Three bosons in a triple well, in one dimension

Three bosons (ħ = m = 1) move in the continuum on the whole line, in the potential v(x) = −6 exp(−(x + 2.5)²) − 6.5 exp(−x²) − 7 exp(−(x − 2.5)²). They have the softened dipolar repulsion w(r) = 0.5/(r² + 0.5625)^(3/2). E is the lowest level, and E′ the second level.

Bounds, including those on v, orbital energies and Onsager's cost, are rounded outwards (lower ones down, upper ones up). Gaps come from the printed numbers.

Cutting the line at ±6 with Neumann conditions can only lower E, and v ≥ −0.001 outside. With one, two or three particles out there, their repulsion dropped and the rest bounded as below, the energy is at least −10.374 − 0.001 = −10.375, −5.386 − 2 × 0.001 = −5.388 or −3 × 0.001 = −0.003. So a lower bound for |x| < 6 holds on the whole line, up to −10.375.

Inside the cuts, orbitals 1 to 7 have energies of at least −5.386, −5.009, −4.520, −2.900, −2.358, −1.720, −0.703. Dropping w gives E ≥ −3 × 5.386 = −16.158.

Onsager: w is positive definite, so the three particles with countercharges 0.2, 0.8 and 1.1 at −2.5, 0 and 2.5 have energy ≥ 0, self-terms included. In place of their repulsion, v gains 0.2w(|x + 2.5|) + 0.8w(|x|) + 1.1w(|x − 2.5|), at a cost of ½(3 + 0.2² + 0.8² + 1.1²)w(0) + 1.04w(2.5) + 0.22w(5) ≤ 2.928. The new levels inside the cuts give E ≥ −3 × 4.427 − 2.928 = −16.209, worse than dropping w.

A preliminary trial state gives E ≤ −14.99. Bazley's inequality w ≥ P[P(w + c)⁻¹P]⁻¹P − c holds for any projection P and shift c > 0. If P keeps the orbital products with energy under the cutoff −14.99 + 3c, all others stay at or above −14.99, and a finite matrix gives the bound. Projected singly, the pairs in the orbitals (1,1,1), even or odd under exchange, would trade means for harmonic means:
pair | number | ⟨w⟩ | 1/⟨1/(w + 0.02)⟩ − 0.02
(1,1) even | 3 | 0.731 | 0.383
First order is about −16.158 + 3 × 0.731 ≈ −13.965. The cutoff −14.93 keeps five states and gives −15.229. The best trial state's main configurations in the first eight orbitals have these uncertified weights.
orbitals | energy | in that matrix's lowest state | in the best trial state
(1,1,2) | −2 × 5.386 − 5.009 = −15.781 | 0.8809 | 0.8467
(1,1,1) | −3 × 5.386 = −16.158 | 0.1175 | 0.0979
(1,2,3) | −5.386 − 5.009 − 4.520 = −14.915 | left out | 0.0313
(1,2,2) | −5.386 − 2 × 5.009 = −15.404 | 0.0005 | 0.0092
(1,1,3) | −2 × 5.386 − 4.520 = −15.292 | 0.0003 | 0.0084
(2,2,2) | −3 × 5.009 = −15.027 | 0.0007 | 0.0016
(1,2,7) | −5.386 − 5.009 − 0.703 = −11.098 | left out | 0.0009
all others | – | 0.0001 | 0.0040

Rayleigh–Ritz with walls at ±6 gives upper bounds, and gaps are relative to w's effect, 1.16.
c | cutoff | Neumann states | lower | upper | gap | time
0.02 | −14.93 | 5 | −15.23 | −14.96 | 23% | 30 ms
0.7 | −12.89 | 14 | −15.060 | −14.977 | 7.2% | 30 ms
1.5 | −10.49 | 38 | −15.018 | −14.986 | 2.8% | 30 ms
3 | −5.99 | 151 | −14.9992 | −14.9931 | 0.53% | 50 ms
7 | 6.01 | 996 | −14.99499 | −14.99457 | 0.036% | 0.47 s
So −14.99499 ≤ E ≤ −14.99457. Removing particles in turn leaves two particles in [−10.37386, −10.37385], costing 4.62071 to 4.62114, then one particle in [−5.38560, −5.38558], costing 4.98825 to 4.98828.

The same method encloses the other states.
state | bound without w (inside the cuts) | main orbitals and weight | lower | upper | minus E
second level | −15.781 | (1,2,3), 64% | −14.862052 | −14.861976 | [0.132518, 0.133014]
third level | −15.404 | (1,2,2), 61% | −14.55797 | −14.55752 | [0.43660, 0.43747]

Other repulsions give:
w | E | E′ − E
0.05/(r² + 0.5625)^(3/2) | [−15.94317, −15.94310] | [0.26157, 0.26168]
0.125/(r² + 0.5625)^(3/2) | [−15.67345, −15.67321] | [0.18435, 0.18486]
0.25/(r² + 0.5625)^(3/2) | [−15.40819, −15.40771] | [0.36669, 0.36773]
0.75/(r² + 0.5625)^(3/2) | [−14.80949, −14.80937] | [0.22497, 0.22769]